The local spin of Si in AlSi⁺ from energy bounds alone

AlSi⁺ has a bond of 3.13 Å, with z pointing from Al to Si. Ĥ is the Coulomb Hamiltonian of 6 electrons (20 more are frozen) in 8 orbitals: 7σ² 8σ² 9σ² of Hartree–Fock (RHF) in cc-pVTZ, and the 5 virtual combinations closest to the STO-3G space. Its rounded integrals define a finite-basis problem, not the continuum one. Energies are in mEh, with totals counted from E(RHF) = −530.513 Eh. The Fock levels are 7σ −770 (94% on Si), 8σ −595 (82% on Al), 9σ −442 (68% on Si), 3π −90 (99% on Si), 4π 51 (99% on Al) and 10σ 75 (80% on Al). Percentages are uncertified weights of orbitals on atoms and, below, of vectors in excitations i → a of the RHF determinant (only the largest are listed).

ψ is the lowest of 328 ¹A₁ states (in C₂v), and A is the local spin of Si, S² of the electrons in its valence atomic orbitals. Operators are projected on these states. Atomic orbitals are the valence STO-3G functions, projected on the active orbitals and Löwdin-orthogonalized. Enclose ⟨A⟩ in ψ from the concavity of the lowest energy of Ĥ + λA, using a sharp floor under the second level and these trial states, found anew at each λ in fixed orbitals: configuration interaction truncated by excitation rank. Bounds are rounded outwards. Widths are taken from the printed bounds; other table entries, intermediate steps and diagnostics use unrounded values.

As exceptions, the worked example's bounds on ⟨A⟩, its δ, each λ* and ratios quoted in the text come from the printed numbers. The Ritz bound U is rounded up, and Temple's L down.

The RHF value is 0.237. A's spectrum lies between A₋ = 0 and A₊ = 3.75. With ψ as a trial state, the lowest ¹A₁ level of Ĥ + λ(A − 0.24) obeys E₀(λ) ≤ E₀(0) + λ(⟨A⟩ − 0.24). So ⟨A⟩ is enclosed by a Ritz bound U ≥ E₀(0) and Temple's L = E − σ²/(β − E) ≤ E₀(±λ), where E and σ are a trial state's mean energy and spread. β is the second level (at λ = 0, 74% 9σ² → 3π²) rounded down, and is proved by an untimed Cholesky factorization after lifting the lowest state. λ is in mEh.

CISDT (118 functions) has U = −51.6. At λ = 200, L = −56.49 − 49.571²/(116 + 56.49) ≈ −70.8, so ⟨A⟩ ≥ 0.24 + (−70.8 + 51.6)/200 ≈ 0.14. At λ = −100, L = −57.79 − 60.998²/(54 + 57.79) ≈ −91.1, so ⟨A⟩ ≤ 0.24 + (−51.6 + 91.1)/100 ≈ 0.64.
λ | E | σ | β | L | ⟨A⟩
−500 | −976.2 | 483 | −1141 | none | –
−200 | −128.9 | 192 | −168 | none | –
−100 | −57.8 | 61.0 | 54 | −91.1 | ≤ 0.64
−50 | −53.9 | 57.0 | 125 | −72.1 | ≤ 0.65
−20 | −52.4 | 55.0 | 146 | −67.7 | ≤ 1.05
0 | −51.7 | 53.8 | 148 | −66.2 | –
50 | −50.9 | 51.5 | 143 | −64.7 | ≥ −0.03
100 | −51.5 | 50.1 | 135 | −65.1 | ≥ 0.10
200 | −56.5 | 49.6 | 116 | −70.8 | ≥ 0.14
500 | −92.2 | 56.1 | 53 | −113.9 | ≥ 0.11
1000 | −184.9 | 67.5 | −61 | −221.7 | ≥ 0.06

Summed over excited states, the uncertified curvature −E₀″(0) is χ = 2×0.285²/341 (87% 9σ → 10σ) + 2×0.117²/454 (82% 8σ → 10σ) + 2×0.138²/917 (30% 8σ² → 10σ²) + … ≈ 0.000633. If the uncertainty δ = U − L(0) = 14.6 and χ stayed constant, ±λ would give a width of 2δ/λ + χλ, which is least, 0.27, at λ* = √(29.2/0.000633) ≈ 210. At the two best λ, though, E − L is 14 and 33. Of the actual 0.50, rounding aside, about 76% comes from the errors of L, 18% from curvature and the rest from the error of U.

For each trial space, trying round λ in a range set by λ*, the excitation gap and A's spread, and with the width in units of 0.0365, the distance from RHF's 0.2371 to the uncertified true 0.2736:
trial | dimension | ms each | δ | λ* | best λ tried | lower | upper | width
RHF | 1 | <0.1 | 280 | 940 | 200, −50 | A₋ | A₊ | 100
CISD | 52 | 0.5 | 15 | 220 | 200, −100 | 0.11 | 0.67 | 15
CISDT | 118 | 0.7 | 15 | 210 | 200, −100 | 0.14 | 0.64 | 14
CISDTQ | 253 | 3 | 0.20 | 25 | ±20 | 0.258 | 0.292 | 0.93
CISDTQ5 | 310 | 4 | 0.18 | 24 | ±20 | 0.259 | 0.291 | 0.88

From CISDT to CISDTQ5, δ shrinks 83-fold and the width 16-fold. The RHF value, 0.2371, is first excluded by CISDTQ, and CISDTQ5 proves that correlation in this space raises ⟨A⟩ by 0.021 to 0.054.

Varying Al–Si, with new orbitals, CISDTQ5 gives:
Al–Si | RHF value | β − U | δ | λ | lower | upper
2.70 Å | 0.288 | 179 | 0.23 | ±20 | 0.314 | 0.347
3.13 Å | 0.237 | 202 | 0.18 | ±20 | 0.259 | 0.291
3.70 Å | 0.163 | 199 | 0.14 | ±20 | 0.169 | 0.197
4.20 Å | 0.105 | 190 | 0.12 | ±20 | 0.101 | 0.124
5.00 Å | 0.044 | 178 | 0.13 | 50, −20 | 0.035 | 0.053

So ⟨A⟩ falls at each step from 2.70 Å to 5.00 Å.